Testing a local energy with a kink for a quadratic-plus-quartic potential on the line

(a) A particle on the line has H = −d²/dx² + V with V = x⁴/4 − x² (ħ²/2m = 1). E₀ is its lowest energy. It is claimed that ξ = exp(|x|/4 + x²/20 − 2|x|³/15) has Hξ/ξ ≥ C = −13/80 for x ≠ 0, and hence that E₀ ≥ C. Check the argument and its conclusion.
(b) As in (a), with V = 4x⁴ − x², ξ = exp(|x|/4 − 4x²/5 − |x|³/5) and C = 123/80.
(c) As in (a), with V = 9x⁴ − x², ξ = exp(|x|/4 − 13x²/12 − |x|³/3) and C = 101/48.

Bounds are rounded outwards (lower ones down, upper ones up), and energy variances are rounded up. Gaps and percentages come from the rounded numbers as printed.

(a) The ground state has no node, so work among even states. By symmetry all formulas are written for x > 0.

With W = −ξ′/ξ = 2x²/5 − x/10 − 1/4 and U = V + W′ − W²,
  W′ = 4x/5 − 1/10 and W² = 4x⁴/25 − 2x³/25 − 19x²/100 + x/20 + 1/16
  U = 9x⁴/100 + 2x³/25 − 81x²/100 + 3x/4 − 13/80
  U + 13/80 = 9x⁴/100 + 2x³/25 − 81x²/100 + 3x/4 = x(x − 3/2)²(9x/100 + 53/160) + (3/160)x(x − 1/2)² ≥ 0
so the premise is right. But W jumps from 1/4 to −1/4 at the origin, which adds −(1/2)δ(x) to U. The argument proves only H + (1/2)δ(x) ≥ −13/80.

Let E₁ be the next level in this sector. The harmonic potential V₀ = 4x²/9 has levels eₙ = (2/3)(4n + 1). Since
  V − V₀ + 169/81 = x⁴/4 − 13x²/9 + 169/81 = (1/4)(x² − 26/9)² ≥ 0
min–max gives E₁ ≥ 10/3 − 169/81 = 101/81 > 6/5. If E₁ ≥ ρ, then (H − E₀)(H − ρ) ≥ 0, so a state of mean energy η < ρ and variance σ² gives Temple's bounds η − σ²/(ρ − η) ≤ E₀ ≤ η.

For ψ = (1 + 2x²/3 + x⁴/3)φ with φ = e^(−3x²/4), Hψ = (x⁸/12 − 11x⁶/12 + 31x⁴/12 − 9x²/4 + 1/6)φ. Averaging over the normalized φ², ⟨xⁿ⁺²⟩/⟨xⁿ⟩ = (n + 1)/3, so ⟨x²⟩ = 1/3, ⟨x⁴⟩ = 1/3, ⟨x⁶⟩ = 5/9, ⟨x⁸⟩ = 35/27, ⟨x¹⁰⟩ = 35/9, ⟨x¹²⟩ = 385/27, ⟨x¹⁴⟩ = 5005/81 and ⟨x¹⁶⟩ = 25025/81. Then
  ‖ψ‖² = ⟨x⁸/9 + 4x⁶/9 + 10x⁴/9 + 4x²/3 + 1⟩ = 35/243 + 20/81 + 10/27 + 4/9 + 1 = 536/243
  (ψ, Hψ) = ⟨x¹²/36 − x¹⁰/4 + x⁸/3 + x⁶/18 + 41x⁴/36 − 77x²/36 + 1/6⟩ = 385/972 − 35/36 + 35/81 + 5/162 + 41/108 − 77/108 + 1/6 = −68/243
  ‖Hψ‖² = ⟨x¹⁶/144 − 11x¹⁴/72 + 61x¹²/48 − 46x¹⁰/9 + 1559x⁸/144 − 859x⁶/72 + 853x⁴/144 − 3x²/4 + 1/36⟩ = 25025/11664 − 55055/5832 + 23485/1296 − 1610/81 + 54565/3888 − 4295/648 + 853/432 − 1/4 + 1/36 = 79/729
so η = (−68/243)/(536/243) = −17/134 and σ² = (79/729)/(536/243) − (17/134)² < 0.0331. Thus E₀ ≥ −17/134 − 0.0331/(6/5 + 17/134) > −0.1519. That exceeds C, so the conclusion happens to be true.

So −0.1519 ≤ E₀ ≤ −0.1268, a gap of 2.9% of the zero-point energy (0.870). Numerically (uncertified) E₀ ≈ −0.13042. On the same scale the lower bound misses it by 2.5%, and the upper by 0.42%. C = −0.1625 lies below the numerical E₀ by 3.7% of that scale.

(b) With W = −ξ′/ξ = 3x²/5 + 8x/5 − 1/4 and U = V + W′ − W²,
  W′ = 6x/5 + 8/5 and W² = 9x⁴/25 + 48x³/25 + 113x²/50 − 4x/5 + 1/16
  U = 91x⁴/25 − 48x³/25 − 163x²/50 + 2x + 123/80
  U − 123/80 = 91x⁴/25 − 48x³/25 − 163x²/50 + 2x = x(x − 3/4)²(91x/25 + 177/50) + x²/400 + 7x/800 ≥ 0
so the premise is right. But W jumps from 1/4 to −1/4 at the origin, which adds −(1/2)δ(x) to U. The argument proves only H + (1/2)δ(x) ≥ 123/80.

The state ψ = e^(−ax²/2) has ⟨xⁿ⁺²⟩/⟨xⁿ⟩ = (n + 1)/(2a), and kinetic energy a/2. So ⟨H⟩ = a/2 + 3/a² − 1/(2a), which has a minimum near a = 2.14, and a = 2 gives E₀ ≤ 1 + 3/4 − 1/4 = 3/2 = 1.5. That is less than C, so the conclusion is false.

A valid lower bound. For real W(x), integrating ‖ψ′ + Wψ‖² by parts gives H = A†A + U, with A = d/dx + W and U = V + W′ − W² (W(0) = 0 leaves no boundary term). As A†A ≥ 0, E₀ ≥ inf U, and a number lies under U if the difference can be written with no negative term. With W = bx² + ax, U = (4 − b²)x⁴ − 2abx³ − (a² + 1)x² + 2bx + a, and inf U is largest near a = 1.24 and b = 0.805. For W = x² + 6x/5,
  W′ = 2x + 6/5 and W² = x⁴ + 12x³/5 + 36x²/25
  U = 3x⁴ − 12x³/5 − 61x²/25 + 2x + 6/5
  U − 6/5 = 3x⁴ − 12x³/5 − 61x²/25 + 2x = 3x²(x − 4/5)² + (12/5)x(x − 109/120)² + 119x/6000 ≥ 0
so E₀ ≥ 6/5 = 1.2.

So 1.200 ≤ E₀ ≤ 1.500, a gap of 20% of the zero-point energy (1.51). Numerically (uncertified) E₀ ≈ 1.4460. On the same scale the lower bound misses it by 16%, and the upper by 3.6%. C = 1.5375 lies above the numerical E₀ by 6.1% of that scale.

(c) With W = −ξ′/ξ = x² + 13x/6 − 1/4 and U = V + W′ − W²,
  W′ = 2x + 13/6 and W² = x⁴ + 13x³/3 + 151x²/36 − 13x/12 + 1/16
  U = 8x⁴ − 13x³/3 − 187x²/36 + 37x/12 + 101/48
  U − 101/48 = 8x⁴ − 13x³/3 − 187x²/36 + 37x/12 = 8x²(x − 2/3)² + (19/3)x(x − 105/152)² + 223x/3648 ≥ 0
so the premise is right. But W jumps from 1/4 to −1/4 at the origin, which adds −(1/2)δ(x) to U. The argument proves only H + (1/2)δ(x) ≥ 101/48.

The state ψ = e^(−ax²/2) has ⟨xⁿ⁺²⟩/⟨xⁿ⟩ = (n + 1)/(2a), and kinetic energy a/2. So ⟨H⟩ = a/2 + 27/(4a²) − 1/(2a), which has a minimum near a = 2.89, and a = 3 gives E₀ ≤ 3/2 + 3/4 − 1/6 = 25/12 < 2.084. That is less than C, so the conclusion is false.

A valid lower bound. With W = bx² + ax, U = (9 − b²)x⁴ − 2abx³ − (a² + 1)x² + 2bx + a, and inf U is largest near a = 1.77 and b = 1.14. For W = 5x²/4 + 7x/4,
  W′ = 5x/2 + 7/4 and W² = 25x⁴/16 + 35x³/8 + 49x²/16
  U = 119x⁴/16 − 35x³/8 − 65x²/16 + 5x/2 + 7/4
  U − 7/4 = 119x⁴/16 − 35x³/8 − 65x²/16 + 5x/2 = x(x − 2/3)²(119x/16 + 133/24) + x²/48 + x/27 ≥ 0
so E₀ ≥ 7/4 = 1.75.

So 1.750 ≤ E₀ ≤ 2.084, a gap of 16% of the zero-point energy (2.06). Numerically (uncertified) E₀ ≈ 2.0276. On the same scale the lower bound misses it by 13%, and the upper by 2.7%. C ≈ 2.1042 lies above the numerical E₀ by 3.7% of that scale.